Weighted clusters for the spin-1/2 Heisenberg model on the J₁–J₂–J₃ square lattice, J = (1, −1, 0.6)

Spins 1/2 sit on the infinite J₁–J₂–J₃ square lattice. Its 2D cell has one site (A), and A(1,0) is A shifted by (1,0) cells. Each cell's six bonds form three symmetry classes:
class 1, J₁ = 1: A–A(1,0), A–A(0,1) (first neighbours, making a connected net)
class 2, J₂ = −1: A–A(1,1), A–A(1,−1) (second neighbours, making separate nets)
class 3, J₃ = 0.6: A–A(2,0), A–A(0,2) (third neighbours, making separate nets)
H = Σ J Sᵢ·Sⱼ counts each bond once, with ħ = 1. Bound the ground-state energy per site, e.

Bounds are rounded outwards (lower ones down, upper ones up), and a tiny safety margin can shift even round values. Unless stated otherwise, gaps and percentages come from the printed numbers.

Let c₁, c₂, c₃ be the means of ⟨S·S⟩ over each class. Then e = 2c₁ − 2c₂ + 1.2 c₃. Adding angular momenta shows −c₂ ≥ −1/4 on a bond, 4c₃ ≥ −3/2 on a four-arm star (A, A(2,0), A(−2,0), A(0,2), A(0,−2)) and 2c₁ + c₃ ≥ −3/4 on a triangle (A, A(1,0), A(−1,0)). Multiplying by 2, 0.05 and 1 and summing gives e ≥ −1.3250.

Any state bounds e from above. These repeat a unit along the given cell vectors, perhaps with commuting or disjoint gates on top, so that interval arithmetic can evaluate them on the infinite lattice.
optimized unit | repeated by | e ≤
two unentangled spins | (1,1) (1,−1) | −0.7 + 10⁻⁶
two spins with 12 commuting gates exp(−iθSᶻSᶻ), one a bond, in local axes | (1,1) (1,−1) | −0.8311
one 16-site cluster | (4,0) (0,4) | −0.8096
one 16-site cluster joined by four 4-site gates | (4,0) (0,4) | −0.8538

For Anderson's cluster bound, spread one cell's total couplings, 2 for c₁, −2 for c₂ and 1.2 for c₃, over the matching terms in a cluster, to make an operator W. Averaged over its symmetry copies, ⟨W⟩ = e in the ground state, so e ≥ λ for its lowest eigenvalue λ. The weights can be tuned, and other terms added with weights that cancel over equivalent places, since neither changes that average. These are six of 50 clusters tried with tuned weights, each the best trade-off of bound and simplicity in its size range, except III, picked as a weaker contrast:
I, A with four of its twelve neighbours: A, A(1,0), A(−1,0), A(0,1), A(0,−1)
II, a class-2 bond with six of its 16 neighbours: A, A(1,1), A(1,0), A(0,1), A(−1,0), A(0,−1), A(2,1), A(1,2)
III, a tetrahedron with four of its 21 neighbours: A, A(2,0), A(1,1), A(1,−1), A(0,1), A(0,−1), A(2,1), A(2,−1)
IV, a tetrahedron with seven of its 20 neighbours: A, A(1,0), A(0,−1), A(1,−1), A(−1,−2), A(−1,−1), A(0,−2), A(−1,0), A(1,−2), A(0,1), A(2,−1)
V, A with its twelve neighbours: A, A(1,0), A(−1,0), A(0,1), A(0,−1), A(1,1), A(1,−1), A(−1,1), A(−1,−1), A(2,0), A(−2,0), A(0,2), A(0,−2)
VI, a square with twelve of its 24 neighbours: A, A(1,0), A(1,2), A(0,2), A(0,1), A(1,1), A(−1,1), A(2,1), A(−1,0), A(2,0), A(−1,2), A(2,2), A(0,−1), A(1,−1), A(0,3), A(1,3)

The table has certified lower bounds on e, with the number of free weights in brackets. The gap is from a row's best bound to the best trial state's energy, relative to that energy's magnitude, 0.8538.
cluster | sites | bonds by class | equal weights | tuned weights | added pair terms | added four-site terms | gap | seconds
I | 5 | 4+4+2 | −0.9501 | none free | none free | none free | 11% | <0.1
II | 8 | 8+8+4 | −0.9564 | −0.9314 (4) | none free | −0.9298 (9) | 8.9% | 0.2
III | 8 | 8+4+6 | −1.0926 | −1.0863 (1) | none free | none free | 27% | 0.2
IV | 11 | 14+12+8 | −0.9547 | −0.9091 (16) | −0.9043 (24) | not run | 5.9% | 0.7
V | 13 | 16+16+10 | −0.9227 | −0.9009 (6) | −0.8986 (8) | −0.8969 (85) | 5.0% | 18
VI | 16 | 23+20+14 | −0.9772 | −0.8989 (15) | −0.8972 (27) | not run | 5.1% | 24
On V, tuned weights close 32% of the gap from −0.9227, added pair terms 3.3% and added four-site terms 2.5%. The 5 sites of I beat the 8 of III by 0.1362.

Number the sites of V from 1 to 13. Each row's terms share its weight evenly.
for | terms | equal weight | mean in a ground state of that W | tuned weight
c₁ | 1–2, 1–3, 1–4, 1–5 | 0.5 | −0.322 | 0.587
c₁ | 2–6, 2–7, 3–8, 3–9, 4–6, 4–8, 5–7, 5–9 | 1 | −0.364 | 0.826
c₁ | 2–10, 3–11, 4–12, 5–13 | 0.5 | −0.383 | 0.587
c₂ | 1–6, 1–7, 1–8, 1–9 | −0.5 | 0.221 | −0.452
c₂ | 2–4, 2–5, 3–4, 3–5 | −0.5 | 0.189 | −1.619
c₂ | 6–10, 6–12, 7–10, 7–13, 8–11, 8–12, 9–11, 9–13 | −1 | 0.234 | 0.071
c₃ | 1–10, 1–11, 1–12, 1–13 | 0.48 | 0.202 | 0.393
c₃ | 2–3, 4–5 | 0.24 | 0.135 | 0.496
c₃ | 6–7, 6–8, 7–9, 8–9 | 0.48 | 0.216 | 0.311
Equal weights let c₁ be −0.383 on 2–10 but −0.322 on the equivalent 1–2. Tuning gives these two terms the weights 0.15 and 0.15, and both means become −0.344 in a mixture of the tuned W's lowest states. For total Sᶻ = 1/2, 3/2, 5/2, 7/2, 9/2, W's lowest levels are −0.9009, −0.9009, −0.9009, −0.7082, −0.4641, and no other sector goes below the least of them. With these rounded weights, interval Cholesky factorization proves W ≥ −0.9010, so e ≥ −0.9010. The table's −0.9009 comes from a separate certificate, with the weights tuned to seven decimals.

That optimum still tells apart operators that the lattice makes equivalent. Added terms equalize the sets (a) and (b) in turn.
set | added terms | mean just before its turn | weight
(a) | S·S on 2–8, 2–9, 3–6, 3–7, 4–7, 4–9, 5–6, 5–8 | −0.213 | −0.24
(a) | S·S on 2–12, 2–13, 3–12, 3–13, 4–10, 4–11, 5–10, 5–11 | −0.198 | 0.24
(b) | S·S on 6–9, 7–8 | 0.218 | −0.063
(b) | S·S on 10–12, 10–13, 11–12, 11–13 | 0.230 | 0.063
The nine earlier weights are now 0.894, 0.633, 0.473, −1.215, −0.713, −0.072, 0.597, 0.203, 0.4. With this rounding, W ≥ −0.8988, so e ≥ −0.8988, a gain of 0.0022. With unrounded weights, the two steps bring 70% and 30% of the gain. The table's −0.8986 comes from a separate certificate, with the weights tuned to seven decimals.

The best lower bound is the table's entry for V with added four-site terms, whose certificate isn't printed. So −0.8969 ≤ e ≤ −0.8538, which is 0.1538 to 0.1969 below the unentangled state's −0.7. Diagonalizing 18 sites with periods (3,3) (3,−3) gives an uncertified −0.8962.
uncertified mean | optimum of cluster V | best trial state | difference × coefficient in e
c₁ | −0.3439 | −0.3302 | 0.0274
c₂ | 0.2174 | 0.2082 | 0.0184
c₃ | 0.1882 | 0.1857 | −0.0030
The last column adds up to 0.0428, which differs from cluster V's gap of 0.0431 owing to rounding.

Retuning cluster V, without added terms, at other values of J₃ gives these bounds, beside its uncertified means:
J₃ | e ≥ | c₁ | c₂ | c₃
0 | −1.1591 | −0.34 | 0.24 | 0.23
0.2 | −1.0675 | −0.34 | 0.24 | 0.22
0.4 | −0.9802 | −0.35 | 0.23 | 0.21
0.8 | −0.8637 | −0.25 | 0.13 | −0.07
1 | −0.9333 | −0.16 | 0.06 | −0.24
1.4 | −1.1635 | −0.10 | 0.03 | −0.32
Used as a trial state at another J₃, the original ground state has energy e + (2c₃)(J₃ − 0.6), which can't be below that row's bound. Since e ≤ −0.8538, J₃ = 0.8 gives c₃ ≥ (−0.8637 + 0.8538)/0.4 ≥ −0.025.